Effective mass along ∇z from the ground state's density, in a tetragonal lattice with space group P4̄2₁m

In the infinite continuum, H = −∇² + (∇²√ρ)/√ρ has ground state √ρ, where

ρ = 1 − 0.25 C₁ − 0.15 C₂ − 0.5 C₃
C₁ = cos z
C₂ = cos x sin z − cos y sin z
C₃ = sin x sin y sin z

The coordinates are the phases of the reciprocal basis vectors, in which ∇² = ∂x² + ∂y² + 1.5∂z². For small k along ∇z the lowest band is φ|k|². Bound φ = m/m*, which is also a mean-field condensate's superfluid fraction at this density.

Bounds are rounded outwards (lower ones down, upper ones up). Percentages come from the printed numbers.

For periodic u, the state √ρ exp(iκ(z + u)) has energy κ²J, where J = ⟨ρ|∇(z + u)|²⟩ is a mean over the cell. The best u is exact to order κ², so φ = min J/1.5. Subdividing the cell proves 0.4 ≤ ρ ≤ 1.6, so φ ≥ 0.4. By Cauchy–Schwarz, any conserved current also gives a lower bound. A uniform one gives φ ≥ 1/⟨1/ρ⟩ ≥ 0.91, and straight streamlines (Leggett) the mean of each line's harmonic mean, φ ≥ 0.92. At fixed z, ρ averages to 1 − 0.25 cos z, so the best u(z) gives the harmonic mean of that, φ ≤ 0.969.

Any u has a residual r = ∇·ρ∇(z + u), and correcting it would lower J by exactly ⟨r (−∇·ρ∇)⁻¹ r⟩. Replacing ρ there by its extremes puts the minimum between J − R/0.4 and J − R/1.6, where R = ⟨r (−∇²)⁻¹ r⟩. These twelve waves are needed, with −∇²f = tf:

wave | t | mean square
f₁ = sin z | 1.5 | 1/2
f₂ = cos x cos z − cos y cos z | 2.5 | 1/2
f₃ = sin x sin y cos z | 3.5 | 1/8
f₄ = cos x − cos y | 1 | 1
f₅ = sin x sin y | 2 | 1/4
f₆ = sin 2z | 6 | 1/2
f₇ = cos x cos 2z − cos y cos 2z | 7 | 1/2
f₈ = sin x sin y cos 2z | 8 | 1/8
f₉ = cos x cos y sin 2z | 8 | 1/8
f₁₀ = cos 2x sin 2z + cos 2y sin 2z | 10 | 1/2
f₁₁ = sin 2x sin y sin 2z − sin x sin 2y sin 2z | 11 | 1/4
f₁₂ = cos 2x cos 2y sin 2z | 14 | 1/8

∇z·∇C₁ = −1.5 f₁, ∇z·∇C₂ = 1.5 f₂ and ∇z·∇C₃ = 1.5 f₃. So u = 0 has r = 0.375 f₁ − 0.225 f₂ − 0.75 f₃ and R = 0.375²×(1/2)/1.5 + 0.225²×(1/2)/2.5 + 0.75²×(1/8)/3.5 ≈ 0.07709, giving 0.871 ≤ φ ≤ 0.968, which gains nothing from below. Next vary u in f₁, f₂ and f₃.

−∇·(C₁∇f₁) = (3/2) f₆
−∇·(C₂∇f₁) = −(3/2) f₇
−∇·(C₃∇f₁) = −(3/2) f₈
−∇·(C₁∇f₂) = (1/2) f₄ + 2 f₇
−∇·(C₂∇f₂) = (3/2) f₆ − 4 f₉ + (5/4) f₁₀
−∇·(C₃∇f₂) = (5/4) f₁₁
−∇·(C₁∇f₃) = f₅ + (5/2) f₈
−∇·(C₂∇f₃) = (3/2) f₁₁
−∇·(C₃∇f₃) = (3/8) f₆ − (5/8) f₁₀ + (7/8) f₁₂

With coefficients c₁, c₂ and c₃, J = 1.5 − 0.375 c₁ + 0.225 c₂ + 0.1875 c₃ + 0.75 c₁² + 1.25 c₂² + 0.4375 c₃². Near its minimum, u = 0.25 f₁ − 0.09 f₂ − 0.21 f₃ has J ≈ 1.42292 and
r = −0.015 f₃ − 0.01125 f₄ − 0.0525 f₅ + 0.034125 f₆ − 0.10125 f₇ − 0.31875 f₈ + 0.054 f₉ + 0.04875 f₁₀ − 0.1035 f₁₁ − 0.091875 f₁₂.
Then R ≈ 0.00338 (its largest parts being 47% from f₈, 22% from f₇ and 10% from f₅), so 0.9429 ≤ φ ≤ 0.9473. The best u has the symmetry of ∇z·∇ρ, and all such waves up to a cutoff give:

symmetrized waves in u | J/1.5 ≤ | φ ≥ | φ ≤ | width/(1 − φ) | time
6 with t ≤ 3.5 | 0.9483 | 0.9432 | 0.9471 | 7.2% | 1 ms
15 with t ≤ 8 | 0.94655 | 0.94551 | 0.94629 | 1.4% | 1 ms
33 with t ≤ 15 | 0.94618 | 0.94597 | 0.94613 | 0.30% | 6 ms
76 with t ≤ 26.5 | 0.9460899 | 0.9460790 | 0.9460872 | 0.015% | 7 ms
169 with t ≤ 49 | 0.94608489 | 0.94608455 | 0.94608481 | 0.00048% | 9 ms

So 1.05698769 ≤ m*/m ≤ 1.05698799. Second order in ρ − 1 gives 1 − 0.07709/1.5, which is provably too high, by about 4.7% of 1 − φ. Along ∇x, φ lies in [0.9883, 0.9884], so that direction is lighter.

Changing the modulation gives:

ρ | second order | certified φ
1 − 0.125 C₁ − 0.075 C₂ − 0.25 C₃ | 0.9872 | [0.9870, 0.9871]
1 − 0.15 C₂ − 0.5 C₃ | 0.9799 | [0.9792, 0.9793]
1 − 0.25 C₁ − 0.5 C₃ | 0.9554 | [0.9535, 0.9536]
1 − 0.25 C₁ − 0.15 C₂ | 0.9620 | [0.9610, 0.9611]